Delsarte–Yudin bounds for 73 axes on ℝP³ with the Yukawa repulsion exp(−2.5r)/r

N = 73 undirected axes in ℝ⁴ act as classical particles. Two at an angle θ have the distance r = sin θ. (As unit quaternions they are orientations of a rigid body, and θ is half the rotation angle.) The energy E sums exp(−2.5r)/r over all 2628 pairs, and E₀ is its minimum.

Bounds are rounded outwards (lower ones down, upper ones up). Gaps come from the printed bounds.

Write exp(−2.5r)/r as f(t), with t = cos²θ. The zonal polynomials of ℝP³ are P₁ = (4t − 1)/3, P₂ = (16t² − 12t + 1)/5, P₃ = (64t³ − 80t² + 24t − 1)/7, P₄ = (256t⁴ − 448t³ + 240t² − 40t + 1)/9, P₅ = (1024t⁵ − 2304t⁴ + 1792t³ − 560t² + 60t − 1)/11, P₆ = (4096t⁶ − 11264t⁵ + 11520t⁴ − 5376t³ + 1120t² − 84t + 1)/13, … By the addition theorem, each structure factor S_k = 1 + (2/73) Σ_pairs P_k(t) is a sum of squares. For h = Σ c_k P_k,
E = 2664.5 c₀ − 36.5 h(1) + Σ_pairs (f − h) + 36.5 Σ_(k≥1) c_k S_k,
so E₀ ≥ 2664.5 c₀ − 36.5 h(1) if h ≤ f and c₁, c₂, … ≥ 0.

Where should h touch f? The uniform moments are ⟨t^j⟩ = 1/4, 1/8, 5/64, 7/128, 21/512, 33/1024, … If S₁ to S_m vanished, a particle's 72 partners would have Σ t^j = 73⟨t^j⟩ − 1 = 69/4, 65/8, 301/64, 383/128, 1021/512, 1385/1024, … up to j = m. Rule m, the Gauss or Radau quadrature for these sums, puts w partners at each root t of a polynomial. As f's derivatives are nonnegative, its Hermite interpolant there is an h ≤ f. Each has c_k ≥ 0, and proves E₀ ≥ 36.5 Σ w f. The last column is the rule's own 1 + Σ w P_(m+1)(t), which no real configuration can make negative. All entries are calculated from the unrounded t and w.
m | polynomial | t (w) | f(t) | lower bound | S_(m+1)
1 | 96t − 23 | 0.240 (72) | 0.1296 | 340 | −13
2 | t(138t − 65) | 0 (35.38), 0.471 (36.62) | 0.08208, 0.2232 | 404.2 | −8.0
3 | 1008t² − 696t + 53 | 0.087 (50.74), 0.603 (21.26) | 0.09604, 0.3288 | 433.0 | −4.9
4 | t(848t² − 752t + 123) | 0 (22.55), 0.216 (35.02), 0.670 (14.43) | 0.08208, 0.1235, 0.4147 | 443.89 | −2.1
5 | 2432t³ − 2480t² + 576t − 17 | 0.034 (33.72), 0.293 (26.08), 0.692 (12.2) | 0.08725, 0.1454, 0.4502 | 446.223 | 1.6
At m = 6, the rule has a root outside (0, 1). Rule 5 has S₇ = 5.4, S₈ = −3.5, S₉ = 1.7, S₁₀ = 0.87, S₁₁ = 1.3.

For an explicit h of degree 5, round the nodes to 0.05, 0.05, 0.3, 0.3, 0.7, 0.7 (doubled where h is tangent). Calculated unrounded and shown to 5 decimals, f's divided differences are
order 0: 0.08972, 0.08972, 0.14759, 0.14759, 0.46426, 0.46426
order 1: 0.16229, 0.23148, 0.32593, 0.79166, 1.83327
order 2: 0.27677, 0.37779, 1.16434, 2.60403
order 3: 0.40408, 1.21007, 3.59922
order 4: 1.23997, 3.67563
order 5: 3.74716
h = 0.08972 + 0.16229(t − 0.05) + 0.27677(t − 0.05)² + 0.40408(t − 0.05)²(t − 0.3) + 1.23997(t − 0.05)²(t − 0.3)² + 3.74716(t − 0.05)²(t − 0.3)²(t − 0.7)
= 0.08168 + 0.16311t − 0.13512t² + 1.94366t³ − 4.00606t⁴ + 3.74716t⁵
= 0.19203 + 0.53984 P₁ + 0.5244 P₂ + 0.34234 P₃ + 0.15557 P₄ + 0.04025 P₅.
Here f − h = (t − 0.05)²(t − 0.3)²(t − 0.7)² f⁽⁶⁾(ξ)/720 ≥ 0, h(1) = 1.79443 and E₀ ≥ 446.1.

Rule 5 violates S₈ ≥ 0. Linear programs go further, with h ≤ f proved in interval arithmetic.
degree | k > 5 held at S_k ≈ 0 | nearest shells t (w) with w ≥ 0.01, uncertified | lower bound | next S_k ≤ −0.002 (k ≤ 20) | seconds
8 | 8 | 0.076 (24.33), 0.316 (22.68), 0.695 (11.85) | 446.424 | S₉ = −2.1 | 0.05
9 | 8, 9 | 0.156 (17.8), 0.349 (17.07), 0.698 (11.5) | 446.574 | S₁₀ = −0.34 | 0.05
10 | 8, 9, 10 | 0.177 (16.78), 0.357 (15.65), 0.698 (11.45) | 446.592 | S₁₅ = −1.0 | 0.06
15 | 8, 9, 10, 15 | 0.181 (16.25), 0.358 (15.48), 0.698 (11.44) | 446.593 | – | 0.05

The best of 1000 numerical descents has, numerically, 38 kinds of site, with t from 0 to 0.759. Its verified energy gives 446.593 ≤ E₀ ≤ 447.199. Random positions average 567.3, so the correlation energy (the amount that the upper bound saves) is 120.1. Relative to the correlation energy, the gap is 89% at degree 1, 36% at 2, 12% at 3, 2.8% at 4, 0.81% at 5, 0.65% at 8, 0.52% at 9, 0.51% at 10 and 0.50% at 15.

Of the remaining gap of 0.606, Σ (f − h) supplies 64.2% (all shares are uncertified, and from unrounded values). Here the trial's pairs are assigned to the relaxed optimum's nearest shell in t:
r | partners, relaxed | partners, trial | share of gap
0.549 | 11.4 | 12.03 | 59.4%
0.801 | 15.5 | 13.4 | 4.2%
0.905 | 16.2 | 16.93 | 0.5%
0.976 | 13.5 | 13.84 | 0.1%
0.995 | 15.3 | 15.81 | under 0.1%
The S_k supply 35.8%, with 0.1% from those that the next table leaves out. Forbidding P_k at degree 15 adds the last column to the relative gap. A 0 means zero within the solvers' tolerance.
k | c_k | relaxed S_k | trial S_k | share of gap | loss
1 | 0.539 | 0 | 7.8×10⁻⁵ | 0.3% | 173%
2 | 0.522 | 0 | 0.00023 | 0.7% | 77%
3 | 0.338 | 0 | 0.00069 | 1.4% | 31%
4 | 0.154 | 0 | 0.0019 | 1.8% | 11%
5 | 0.0403 | 0 | 0.030 | 7.3% | 1.7%
6 | 0 | 2.4 | 2.8 | 0% | 0
7 | 0 | 2.8 | 2.0 | 0% | 0
8 | 0.00609 | 0 | 0.18 | 6.8% | 0.26%
9 | 0.00523 | 0 | 0.25 | 7.9% | 0.14%
10 | 0.00155 | 0 | 1.0 | 9.5% | 0.0093%

No slack term can exceed the gap, so a ground state has every r ≥ 0.27 (by interval bounds on the last f − h; the trial's least is 0.491) and S₁ ≤ 0.606/(36.5c₁) ≤ 0.031.